Bounds from concavity in the extended Hubbard model of polythiophene

An infinite chain of C4H2S units is modelled by one π orbital on each of the sites A, B, C, D (carbon); E (sulfur). Each cell's bonds, with the far end's cell offset in brackets, are of four types:
  α: A–B, C–D, with t = 2.6
  β: B–C, with t = 2.2
  γ: D–A(1), with t = 2.2
  δ: A–E, D–E, with t = 1.7
Coordination numbers are 3 for A and D, and 2 for B, C and E.

  H = Σ_bonds [−t T_ij + V q_i q_j] + Σ_sites (U/2) q_i²,

with T_ij = Σ_σ (c†_iσ c_jσ + h.c.) and q_i = n_i − Z_i. Here V = 2 and U = 8; Z = 1 on A, B, C and D; Z = 2 on E. Energies are in eV. There are n = 6/5 electrons per site, or 6 per cell, and e is the ground-state energy per site. What do energy bounds at other values of V prove about w = ⟨∂H/∂V⟩ per site, in any ground state at V = 2?

Bounds on e and w are rounded outwards (lower ones down, upper ones up). Gaps come from the printed numbers.

Here w = 0.4⟨q_i q_j on α bonds⟩ + 0.2⟨q_i q_j on β bonds⟩ + 0.2⟨q_i q_j on γ bonds⟩ + 0.4⟨q_i q_j on δ bonds⟩, averaged over equivalent terms. The ground state at V = 2 is a trial state at any other V, so e(V) ≤ e(2) + (V − 2)w. A lower bound at a larger V therefore limits w from below, and one at a smaller V from above.

Lower bounds come from Anderson's argument. In a symmetry-averaged state equivalent terms have equal means, so one cell of H − μ Σ q_i has the same mean as any cluster operator h with the same total coefficient for each type of term. That mean is at least the lowest level of h over all particle numbers, or the sum of these if several clusters share h. The equivalent sites are A ~ D and B ~ C. The coefficients are optimized on the sites C0 D0 E0 A1 (I) and A0 B0 C0 D0 (II), and then on D0 A1 B1 C1 D1 E1 A2, in 1 s a point. Sites are named by position, so B1 is site B of cell 1. Upper bounds are from matrix-product states of bond dimension up to 56. The gap between the two is given relative to the energy that the upper bound gains over uncorrelated sites, filled at random so as to minimize just the on-site terms. These have energy 0.

At V = 2, with sites numbered from 1 as listed, the coefficients on four sites, at μ = 1.21, round to
  h on I = −2.56 T_12 − 2.2 T_24 − 3.4 T_23 + 7.3 q_2² − 0.04 q_4² + 1.11 q_1² + 4 q_3² + 2.97 q_1 q_2 + 2 q_2 q_4 + 4 q_2 q_3 − 1.03 q_2 − 0.09 q_4 − 0.13 q_1 − 1.21 q_3.
  h on II = −2.64(T_12 + T_34)/2 − 2.2 T_23 + 0.74(q_1² + q_4²)/2 + 6.89(q_2² + q_3²)/2 + 1.03(q_1 q_2 + q_3 q_4)/2 + 2 q_2 q_3 − 1.3(q_1 + q_4)/2 − 2.29(q_2 + q_3)/2.
With 0, 1, 2, … electrons the lowest levels are about 41.01, 17.36, 1.60, −3.46, −5.747, −5.753, −5.754, −1.09, 12.09 on I; 14.25, 4.73, −1.28, −2.95, −4.319, −4.321, −4.05, −0.19, 7.07 on II. The proved minima give e ≥ [−5.7538 − 4.3208]/5 ≥ −2.015.

At V = 4, the coefficients on four sites, at μ = 1.46, round to
  h on I = −2.63 T_12 − 2.2 T_24 − 3.4 T_23 + 6.19 q_2² + 0.91 q_4² + 1.57 q_1² + 4 q_3² + 4.82 q_1 q_2 + 4 q_2 q_4 + 8 q_2 q_3 − 0.92 q_2 − 0.38 q_4 − 0.15 q_1 − 1.46 q_3.
  h on II = −2.57(T_12 + T_34)/2 − 2.2 T_23 + 0.9(q_1² + q_4²)/2 + 6.43(q_2² + q_3²)/2 + 3.18(q_1 q_2 + q_3 q_4)/2 + 4 q_2 q_3 − 1.62(q_1 + q_4)/2 − 2.77(q_2 + q_3)/2.
The levels are about 53.86, 20.53, −1.57, −6.57, −6.835, −6.841, −6.841, −0.03, 16.04 on I; 18.90, 6.34, −1.43, −3.61, −5.266, −5.267, −4.81, 0.31, 10.12 on II. The proved minima give e ≥ [−6.8415 − 5.2668]/5 ≥ −2.422.

The table's other lower bounds, including all those on 7 sites, come from separate certificates that are not shown. Unless stated otherwise, what follows uses the better lower bound in each row.
V | lower bound, 4 sites | lower bound, 7 sites | upper bound | gap
0 | −1.742 | −1.538 | – | –
0.5 | −1.804 | −1.591 | – | –
1 | −1.869 | −1.648 | −1.567 | 5.2%
1.5 | −1.939 | −1.711 | – | –
2 | −2.015 | −1.779 | −1.690 | 5.3%
3 | −2.192 | −1.938 | – | –
4 | −2.422 | −2.143 | −2.034 | 5.4%
6 | −3.275 | −2.820 | – | –
8 | −4.523 | −3.971 | – | –

The chords from V = 2 are:
  to 0: w ≤ (−1.690 + 1.538)/2 ≤ −0.076
  to 0.5: w ≤ (−1.690 + 1.591)/1.5 ≤ −0.066
  to 1: w ≤ (−1.690 + 1.648) ≤ −0.042
  to 1.5: w ≤ (−1.690 + 1.711)/0.5 ≤ 0.042
  to 3: w ≥ (−1.938 + 1.690) ≥ −0.248
  to 4: w ≥ (−2.143 + 1.690)/2 ≥ −0.227
  to 6: w ≥ (−2.820 + 1.690)/4 ≥ −0.283
  to 8: w ≥ (−3.971 + 1.690)/6 ≥ −0.381
So −0.227 ≤ w ≤ −0.076, from V = 4 and 0. The trial state has −0.135 (uncertified). With four sites the range is −0.366 to 0.026. The short chord to 3 is not the best, and over so small a step the gap 0.089 amounts to 0.089 in w.

At V = 1 the best chords go to 3 and 0: w ≥ (−1.938 + 1.567)/2 ≥ −0.186 and w ≤ (−1.567 + 1.538) ≤ −0.029, against −0.113 in the trial state.
At V = 4 the best chords go to 6 and 1.5: w ≥ (−2.820 + 2.034)/2 ≥ −0.393 and w ≤ (−2.034 + 1.711)/2.5 ≤ −0.129, against −0.223 in the trial state.
These two ranges overlap, so they do not prove that w changes at all. Concavity also fills in the table: e(2.5) is at least the average of −1.779 and −1.938, so at least −1.859, and at most −1.690 + 0.5 × (−0.076) ≤ −1.728 eV.